The saturation field of the two-orbital Kanamori model on the chain

Spin-½ electrons move on an infinite one-dimensional lattice. Each site i also has a second orbital, labelled i′. The bonds are j–(j+1). Each site has two bonds.

  H = Σ_bonds [−t T_ij − t′ T_i′j′] + Σ_sites [(U/2) q_i² + (U₂/2) q_i′² + U′ q_i q_i′ − J_H(2 S_i·S_i′ + (1/2) q_i q_i′ − P_ii′)],

with T_ij = Σ_σ (c†_iσ c_jσ + h.c.), q_i = n_i − 1, S_i the spin at i and P_ij = c†_i↑ c†_i↓ c_j↓ c_j↑ + h.c. Here t = 1, t′ = 0.5, U = 6, U₂ = 6, U′ = 4.8 and J_H = 0.6. There are n = 2 electrons per site. A field adds −ω times the total Sᶻ. What is the least ω = ω_c at which the state with all spins up is a ground state?

Bounds are rounded outwards (lower ones down, upper ones up), and Lanczos's values of Δ up. Percentages come from the printed bounds.

A lower bound on ω_c. The polarized state cannot hop, and is an eigenstate of H with energy −0.3 per site. If one flipped spin changes H by Δ, a dilute gas of them wins for ω < −Δ. Apply 2 S⁻_i + S⁻_i′, summed over the cells R with phase exp(ikR) at k = π. Lanczos's recursion from this state has the diagonal elements 0.12, ≈6.7461, ≈6.6341, ≈6.1220, ≈4.8885 and squared couplings 6.9296, ≈3.8151, ≈4.3691, ≈6.2097. Numbers marked ≈ are rounded from exact fractions, which the later steps use. Two vectors give Δ ≤ −0.7984, and further ones −0.8568, −0.8624 and −0.8635.
A larger basis has every configuration, up to translation, that H reaches in a few steps from a flip within one site. With 100 of them, the lowest Δ is about 0.000 at k = 0, −0.051 at π/6, −0.198 at π/3, −0.411 at π/2, −0.635 at 2π/3, −0.802 at 5π/6 and −0.864 at π. At k = π the proved bounds are:
steps | configurations | ω_c is at least
1 | 12 | 0.7998
2 | 20 | 0.8591
3 | 28 | 0.8639
4 | 36 | 0.8643
Going on to 100 configurations adds nothing at this precision.
The flip can also fall apart. A hole at k = π changes H by at most 1.3000, and a distant down electron at k = 0 by at most 1.3000, which together prove nothing.

An upper bound. Spread the terms of one cell of H − ωSᶻ over equivalent places in a cluster operator h. The whole is then a positive sum of symmetric copies of h, so if all spins up is lowest in each, it is an exact ground state. The table has the least ω for which this was proved, with each type of term's total shared equally and with the shares optimized.
row | sites | bonds | equal weights | optimized | excess over 0.8643 | seconds
(a) | 0 1 | 1 | 1.572 | 1.572 | 82% | <0.1
(b) | 0 1 2 | 2 | 1.432 | 1.073 | 24% | 1
(c) | 0 1 2 3 | 3 | 1.318 | 0.926 | 7.1% | 14

Row (a), with sites numbered from 1 as listed, has bonds 12. At ω = 1.58, take
  h = −T_12 − 0.5 T_1′2′ + 0.6(P_11′ + P_22′)/2 − 1.2(S_1·S_1′ + S_2·S_2′)/2 + 3(q_1² + q_2²)/2 + 3(q_1′² + q_2′²)/2 + 4.5(q_1 q_1′ + q_2 q_2′)/2 − 1.58(Sᶻ_1 + Sᶻ_2)/2 − 1.58(Sᶻ_1′ + Sᶻ_2′)/2.
All spins up has −1.88. With Sᶻ lower by ½, 1, 3/2, … the lowest levels exceed that by about 1.05, 0.004, 1.23, 0.40, 2.02, 1.58, 3.42, 3.16. So ω_c ≤ 1.58. The table's 1.572 has a separate certificate, not shown, with less rounded coefficients.

Row (b) has bonds 12 23. At ω = 1.08, take
  h = −(T_12 + T_23)/2 − 0.5(T_1′2′ + T_2′3′)/2 − 0.001(P_11′ + P_33′)/2 + 0.601 P_22′ + 0.024(S_1·S_1′ + S_3·S_3′)/2 − 1.224 S_2·S_2′ + 0.65(q_1² + q_3²)/2 + 2.35 q_2² + 0.439(q_1′² + q_3′²)/2 + 2.561 q_2′² + 1.219(q_1 q_1′ + q_3 q_3′)/2 + 3.281 q_2 q_2′ − 0.717(Sᶻ_1 + Sᶻ_3)/2 − 0.363 Sᶻ_2 − 0.139(Sᶻ_1′ + Sᶻ_3′)/2 − 0.941 Sᶻ_2′.
All spins up has −1.38. The levels exceed that by about 0.21, 0.002, 0.16, 0.005, 0.18, 0.06, 0.44, 0.36, 1.32, 1.24, 2.11, 2.16. So ω_c ≤ 1.08. The table's 1.073 has a separate certificate.

Row (c) has bonds 12 23 34. At ω = 0.93, take
  h = −0.5(T_12 + T_34)/2 − 0.5 T_23 − 0.25(T_1′2′ + T_3′4′)/2 − 0.25 T_2′3′ − 0.001(P_11′ + P_44′)/2 + 0.601(P_22′ + P_33′)/2 + 0.026(S_1·S_1′ + S_4·S_4′)/2 − 1.226(S_2·S_2′ + S_3·S_3′)/2 + 0.114(q_1² + q_4²)/2 + 2.886(q_2² + q_3²)/2 + 0.046(q_1′² + q_4′²)/2 + 2.954(q_2′² + q_3′²)/2 + 0.224(q_1 q_1′ + q_4 q_4′)/2 + 4.276(q_2 q_2′ + q_3 q_3′)/2 − 0.318(Sᶻ_1 + Sᶻ_4)/2 − 0.612(Sᶻ_2 + Sᶻ_3)/2 − 0.057(Sᶻ_1′ + Sᶻ_4′)/2 − 0.873(Sᶻ_2′ + Sᶻ_3′)/2.
All spins up has −1.23. The levels exceed that by about 0.02, 0.001, 0.02, 0.005, 0.03, 0.01, 0.11, 0.10, 0.33, 0.37, 0.65, 0.71, 1.18, 1.24, 1.77, 1.86. So ω_c ≤ 0.93. The table's 0.926 has a separate certificate.

Row (c) is best, and equal weights reach only 1.318. Result: 0.8643 ≤ ω_c ≤ 0.926. So no larger complex can lie more than 0.0617 per flip below the best of the trial states. The upper bound comes from the separate certificate for row (c).